Electron capture from Li²⁺ (n = 4) into Al¹²⁺ (n = 13)

An electron in ℝ³ has H = −½Δ − 13/r_A − 3/r_B in atomic units, with A and B fixed R apart. In ξ = (r_A+r_B)/R and η = (r_B−r_A)/R, the level 16uσ of AlLi¹⁵⁺ has axial angular momentum m = 0, no node in ξ and 15 nodes in η, and 17vσ has one more in η (the names are those of the united atom). How close do their energies E come for 40 ≤ R ≤ 55?

Bounds are rounded outwards (lower ones down, upper ones up). Percentages and the tables' bounds on the gap come from the printed numbers.

A's n = 13 parabolic state with n₁ = 0, n₂ = 12 has E ≈ −1/2 − 3/R − 54/R² − 1044/R³, and B's n = 4 state with n₂ = 3 has E ≈ −9/32 − 13/R − 78/R² − 1352/(3R³). To order 1/R these uncertified curves meet at 10/(7/32) = 45.7, and with all their terms at 46.8. Their combinations have 12 + 3 = 15 or 16 nodes in η.

With E = −2p²/R², 2r_Ar_B(H−E) is the sum of X = −∂(ξ²−1)∂ + p²(ξ²−1) − 16Rξ on ξ > 1 and Y = −∂(1−η²)∂ + p²(1−η²) − 10Rη on |η| < 1. Both levels use X's lowest eigenvalue α, with Y's 16th or 17th β. Those never coincide, so 16uσ and 17vσ can't cross. As α + β grows with p and vanishes at a level, the level is above a trial energy exactly when α + β > 0 there. On Laguerre and Legendre series, X and Y are diagonal plus a sum of squares. Dropping the squares beyond a cut gives exact floors under α and β, and zeroing the coefficients beyond it gives ceilings.
At R = 45.7 and p = 25.3, 16uσ has α ≤ −696 and β ≤ 694, so α + β ≤ −2, and 17vσ has α ≥ −696.5 and β ≥ 697.0, so α + β ≥ 0.5. In Y, 640.1(1−η²) − 457.0η crests at η = −0.36 with the value 721.7, 27.9 above 16uσ's β ≈ 693.8, so the electron has to tunnel from B to A.

At 45.7, cuts at N Laguerre and L Legendre terms give:
N | L | 16uσ | 17vσ | apart by at least | time
3 | 26 | [−1.42, −0.59] | [−1.37, −0.55] | overlap | 10 ms
3 | 29 | [−1.08, −0.61] | [−0.89, −0.57] | overlap | 10 ms
3 | 32 | [−0.803, −0.613] | [−0.696, −0.598] | overlap | 20 ms
3 | 35 | [−0.6249, −0.6150] | [−0.6146, −0.6100] | 0.0004 | 20 ms
3 | 38 | [−0.6178, −0.6163] | [−0.6135, −0.6118] | 0.0028 | 20 ms
4 | 41 | [−0.61649, −0.61647] | [−0.61193, −0.61191] | 0.00454 | 20 ms

From 40 to 55 the two trade places. The last column has each one's probability (uncertified) of being on B's side of the crest in Y's potential.
R | 16uσ | 17vσ | gap ≤ | on B
40 | [−0.675, −0.674] | [−0.645, −0.644] | 0.031 | 0.81, 0.23
43 | [−0.642, −0.641] | [−0.628, −0.627] | 0.015 | 0.79, 0.21
45 | [−0.6220, −0.6219] | [−0.6163, −0.6162] | 0.0058 | 0.59, 0.40
45.7 | [−0.616477, −0.616476] | [−0.611914, −0.611913] | 0.00457 | 0.33, 0.66
46.5 | [−0.6117, −0.6116] | [−0.6061, −0.6060] | 0.0057 | 0.09, 0.90
49 | [−0.601, −0.600] | [−0.587, −0.586] | 0.015 | <0.01, 0.99
55 | [−0.584, −0.583] | [−0.549, −0.548] | 0.036 | <0.01, >0.99

A table says nothing between its rows, but the product RE falls as R grows, by the virial theorem. So on a stretch [x, y] the gap is at least (y × 17vσ's floor at y − x × 16uσ's ceiling at x)/y. For instance,
on [51.9, 55], (51.9×0.591 − 55×0.549)/55 ≥ 0.00868;
on [49.9, 51.9], (49.9×0.597 − 51.9×0.567)/51.9 ≥ 0.00699;
on [48.6, 49.9], (48.6×0.602 − 49.9×0.581)/49.9 ≥ 0.00531;
on [45.77, 45.95], (45.77×0.6159 − 45.95×0.6102)/45.95 ≥ 0.00328;
on [45.59, 45.77], (45.59×0.6172 − 45.77×0.6115)/45.77 ≥ 0.00327;
on [45.39, 45.59], (45.39×0.6187 − 45.59×0.6127)/45.59 ≥ 0.00328;
on [42.2, 43.56], (42.2×0.6495 − 43.56×0.6243)/43.56 ≥ 0.00492;
on [40, 42.2], (40×0.674 − 42.2×0.632)/42.2 ≥ 0.00686.
18 stretches prove a gap of at least 0.00300, 36 stretches (1.2 s) prove 0.00420, and 82 stretches (3.0 s) prove 0.00450. So the least gap is in [0.00450, 0.00457], which fixes it to 1.6%; its top end is 1.6% of Li²⁺'s n = 4 binding energy.

The slopes of the two series differ by 10/R² + 48/R³ − 1780/R⁴ = 0.00488 at R = 45.7. With that, Landau–Zener theory (no bound) gives even odds of capture in one passage at the radial speed π(0.00457)²/(2 ln 2 × 0.00488) = 0.0097.